Building Bazley's bound for ¹Σ⁺, ³Σ⁺ and ³Π in BeLiHe⁷⁺ (line with spacings R and 2R, R = 0.8 bohr)

Two electrons move in the continuum around fixed nuclei: Li, Be and He lie on a line in that order, with spacings R and 2R, where R = 0.8. In atomic units Ĥ = h₁ + h₂ + 1/r₁₂, with h = −∇²/2 − 3/r_Li − 4/r_Be − 2/r_He. Energies omit the nuclear repulsion, 12/0.8 + 8/1.6 + 6/2.4 = 22.5. The point group is C∞v, of whose rotations about the z axis only multiples of 45° are used to sort the states. In each of the sectors ¹Σ⁺ (totally symmetric), ³Σ⁺ and ³Π (transforming like x), the levels are E₀ ≤ E₁ ≤ …, with each multiplet counted once. Which configurations carry the lower bound on E₀?

Bounds are rounded outwards (lower ones down, upper ones up). Gaps and percentages come from the printed numbers.

The states of h below −1.91 are counted by the eigenvalues above 1 of its Birman–Schwinger kernel. Expanding that in 1950 Sturmians, with a bound on the rest, shows that eigenvalue number 31 is at most 0.982, so there are only 30: 10×σ + 6×π + 3×δ + φ. Gaussian orbitals |i⟩ approximate those, and 4×σ + 2×π more, marked °, allow for correlation. Bounds on their residuals prove h ≥ Σ eᵢ|i⟩⟨i| − 1.91(1 − P), where P projects on all 38. These are the main ones used below, with their radius about the centre of charge, their mean inverse distance from each kind of centre (which shows where they sit) and their e:

orbital | √⟨r²⟩ | ⟨1/r_Li⟩ | ⟨1/r_Be⟩ | ⟨1/r_He⟩ | e
1σ | 0.503 | 1.57 | 3.75 | 0.59 | −13.264
2σ | 0.940 | 3.00 | 1.75 | 0.48 | −9.185
3σ | 1.36 | 0.57 | 0.96 | 1.69 | −6.054
1π | 1.03 | 1.09 | 1.29 | 0.53 | −5.888
4σ | 1.5 | 0.80 | 0.97 | 0.97 | −4.747
2π | 1.5 | 0.79 | 0.79 | 0.65 | −3.933
5σ | 1.6 | 1.02 | 1.00 | 0.62 | −3.914
6σ | 1.9 | 0.93 | 0.80 | 0.72 | −3.663
3π | 2.1 | 0.62 | 0.73 | 0.47 | −3.199
10σ | 3.3 | 0.45 | 0.46 | 0.43 | −2.080
6π | 3.5 | 0.39 | 0.45 | 0.32 | −1.963
11σ° | 1.7 | 1.15 | 1.60 | 2.30 | −1.384
12σ° | 1.4 | 1.96 | 1.76 | 1.08 | −1.023
8π° | 1.7 | 0.95 | 1.98 | 0.53 | −0.227
14σ° | 1.7 | 1.62 | 2.82 | 0.70 | −0.118

Without repulsion a configuration has its bare energy, the sum of its e. A state with an electron outside P is only known to lie above −13.264 − 1.91 = −15.174, a ceiling on every bound from these orbitals. Bazley's projection restores part of the repulsion: by Cauchy–Schwarz, 1/r₁₂ is at least the operator that is (Q r₁₂ Q)⁻¹ on a set Q of configurations and 0 elsewhere, so that replacement lowers every level. A bound is set either by an eigenvalue of the matrix inside Q or by something left outside. Q starts from the lowest configuration. Each later step adds the lowest one outside if that holds the bound down, and otherwise the one that gains most at that step. The first few give a certificate: with their bare energies D on a diagonal and a rounded matrix M ≥ Q r₁₂ Q, completing squares in D + M⁻¹ − x leaves as many negative ones as there are eigenvalues below x. That is done with the exact M⁻¹ and shown rounded, without terms under 0.0005, and rounding M and x can leave it a little below the table's row for the same configurations. The conclusions use each table's last row, and not these short certificates.

¹Σ⁺ has 14·15/2 (σ⊗σ) + 8·9/2 (π⊗π) + 3·4/2 (δ⊗δ) + 1·2/2 (φ⊗φ) = 148 configurations. From above, 256 correlated Gaussians give −24.3268, which leaves 2.2012 to recover from bare (1σ)².

added to Q | its bare energy | bound set by | E₀ ≥ | recovered
(1σ)² | −13.264 − 13.264 = −26.528 | Q's matrix | −24.807 | 78.2%
1σ 2σ | −13.264 − 9.185 = −22.449 | Q's matrix | −24.770 | 79.9%
(2σ)² | −9.185 − 9.185 = −18.370 | Q's matrix | −24.740 | 81.2%
1σ 4σ | −13.264 − 4.747 = −18.011 | Q's matrix | −24.719 | 82.2%
1σ 3σ | −13.264 − 6.054 = −19.318 | Q's matrix | −24.691 | 83.5%
1σ 14σ° | −13.264 − 0.118 = −13.382 | Q's matrix | −24.681 | 83.9%
1σ 11σ° | −13.264 − 1.384 = −14.648 | Q's matrix | −24.668 | 84.5%
all 148 |  | Q's matrix | −24.499 | 92.2%

For the first three, with x = −24.745:

rows of M | rows of M⁻¹, to four decimals | diagonal of D + M⁻¹ − x
0.582  −0.120  0.106 | 1.8079  0.2571  −0.2016 | 0.0249
−0.120  0.742  −0.130 | 0.2571  1.4245  0.2012 | 3.7205
0.106  −0.130  0.785 | −0.2016  0.2012  1.3344 | 7.7094

The quadratic form is about 7.709(v₃ − 0.026v₁ + 0.026v₂)² + 3.715(v₂ + 0.071v₁)² + 0.0011v₁². Outside Q nothing is below 1σ 3σ at −19.318, so E₀ ≥ −24.745, against the table's −24.740.

³Σ⁺ has 14·13/2 (σ⊗σ) + 8·7/2 (π⊗π) + 3·2/2 (δ⊗δ) = 122 configurations. From above, 256 correlated Gaussians give −21.2647, which leaves 1.1843 to recover from bare 1σ 2σ.

added to Q | its bare energy | bound set by | E₀ ≥ | recovered
1σ 2σ | −13.264 − 9.185 = −22.449 | Q's matrix | −21.401 | 88.5%
2σ 5σ | −9.185 − 3.914 = −13.099 | Q's matrix | −21.392 | 89.3%
2σ 3σ | −9.185 − 6.054 = −15.239 | Q's matrix | −21.382 | 90.1%
2σ 12σ° | −9.185 − 1.023 = −10.208 | Q's matrix | −21.374 | 90.8%
1σ 6σ | −13.264 − 3.663 = −16.927 | Q's matrix | −21.367 | 91.4%
1σ 14σ° | −13.264 − 0.118 = −13.382 | Q's matrix | −21.359 | 92.0%
1σ 10σ | −13.264 − 2.080 = −15.344 | Q's matrix | −21.353 | 92.5%
all 122 |  | Q's matrix | −21.296 | 97.4%

For the first three, with x = −21.384:

rows of M | rows of M⁻¹, to four decimals | diagonal of D + M⁻¹ − x
0.955  −0.116  −0.121 | 1.0680  0.0923  0.0763 | 0.0030
−0.116  1.521  −0.216 | 0.0923  0.6759  0.0804 | 8.9609
−0.121  −0.216  1.954 | 0.0763  0.0804  0.5254 | 6.6704

The quadratic form is about 8.961(v₂ + 0.010v₁ + 0.009v₃)² + 6.670(v₃ + 0.011v₁)² + 0.0012v₁². Outside Q nothing is below 1σ 3σ at −19.318, so E₀ ≥ −21.384, against the table's −21.382.

³Π has 14·8 (σ⊗π) + 8·3 (π⊗δ) + 3·1 (δ⊗φ) = 139 configurations. From above, 256 correlated Gaussians give −18.0671, which leaves 1.0849 to recover from bare 1σ 1π.

added to Q | its bare energy | bound set by | E₀ ≥ | recovered
1σ 1π | −13.264 − 5.888 = −19.152 | Q's matrix | −18.206 | 87.2%
1σ 3π | −13.264 − 3.199 = −16.463 | Q's matrix | −18.180 | 89.6%
1σ 8π° | −13.264 − 0.227 = −13.491 | Q's matrix | −18.171 | 90.4%
1σ 6π | −13.264 − 1.963 = −15.227 | Q's matrix | −18.157 | 91.7%
1π 4σ | −5.888 − 4.747 = −10.635 | Q's matrix | −18.149 | 92.5%
3σ 1π | −6.054 − 5.888 = −11.942 | Q's matrix | −18.145 | 92.8%
2σ 2π | −9.185 − 3.933 = −13.118 | Q's matrix | −18.142 | 93.1%
all 139 |  | Q's matrix | −18.101 | 96.9%

For the first three, with x = −18.172:

rows of M | rows of M⁻¹, to four decimals | diagonal of D + M⁻¹ − x
1.057  −0.268  −0.089 | 0.9924  0.1497  0.0998 | 0.0124
−0.268  1.956  −0.269 | 0.1497  0.5489  0.1249 | 2.2579
−0.089  −0.269  1.289 | 0.0998  0.1249  0.8087 | 5.4897

The quadratic form is about 5.490(v₃ + 0.018v₁ + 0.023v₂)² + 2.255(v₂ + 0.065v₁)² + 0.0010v₁². Outside Q nothing is below 1σ 2π at −17.197, so E₀ ≥ −18.172, against the table's −18.171.

Taking out of the full Q every configuration with an orbital of one symmetry lowers the bounds by:

orbitals | ¹Σ⁺ | ³Σ⁺ | ³Π
σ | 2.029 (to bare (1σ)²) | 1.153 (to bare 1σ 2σ) | 1.051 (to bare 1σ 1π)
π | 0.051 | 0.008 | 1.051 (to bare 1σ 1π)
δ | under 0.001 | under 0.001 | 0.005
φ | under 0.001 | unused | under 0.001

The full bounds took 18 s. In the vector that attains each (uncertified), the slack comes from the projected repulsion and from replacing h by e. Those two parts reach from the unrounded bound up to that vector's own true energy, and so need not add up to the gap to the Gaussians' upper bound. That gap is also given relative to the ionization energy (the ion's ground energy, from a separate trial function, less this level's upper bound: −13.254 + 24.326 = 11.072 for ¹Σ⁺, −13.254 + 21.264 = 8.010 for ³Σ⁺, −13.254 + 18.067 = 4.813 for ³Π).

sector | leading weights | true − projected repulsion | ⟨h₁ + h₂⟩ − bare | gap
¹Σ⁺ | (1σ)² 0.985, 1σ 2σ 0.0089, 1σ 3σ 0.0016 | 2.1018 − 1.9363 = 0.1655 | 0.0235 | 0.1722 (1.6%)
³Σ⁺ | 1σ 2σ 0.997, 1σ 5σ 0.00042, 1σ 6σ 0.00036 | 1.1528 − 1.1362 = 0.0166 | 0.0164 | 0.0313 (0.39%)
³Π | 1σ 1π 0.990, 1σ 3π 0.0073, 1σ 8π° 0.00071 | 1.0399 − 1.0174 = 0.0225 | 0.0143 | 0.0339 (0.70%)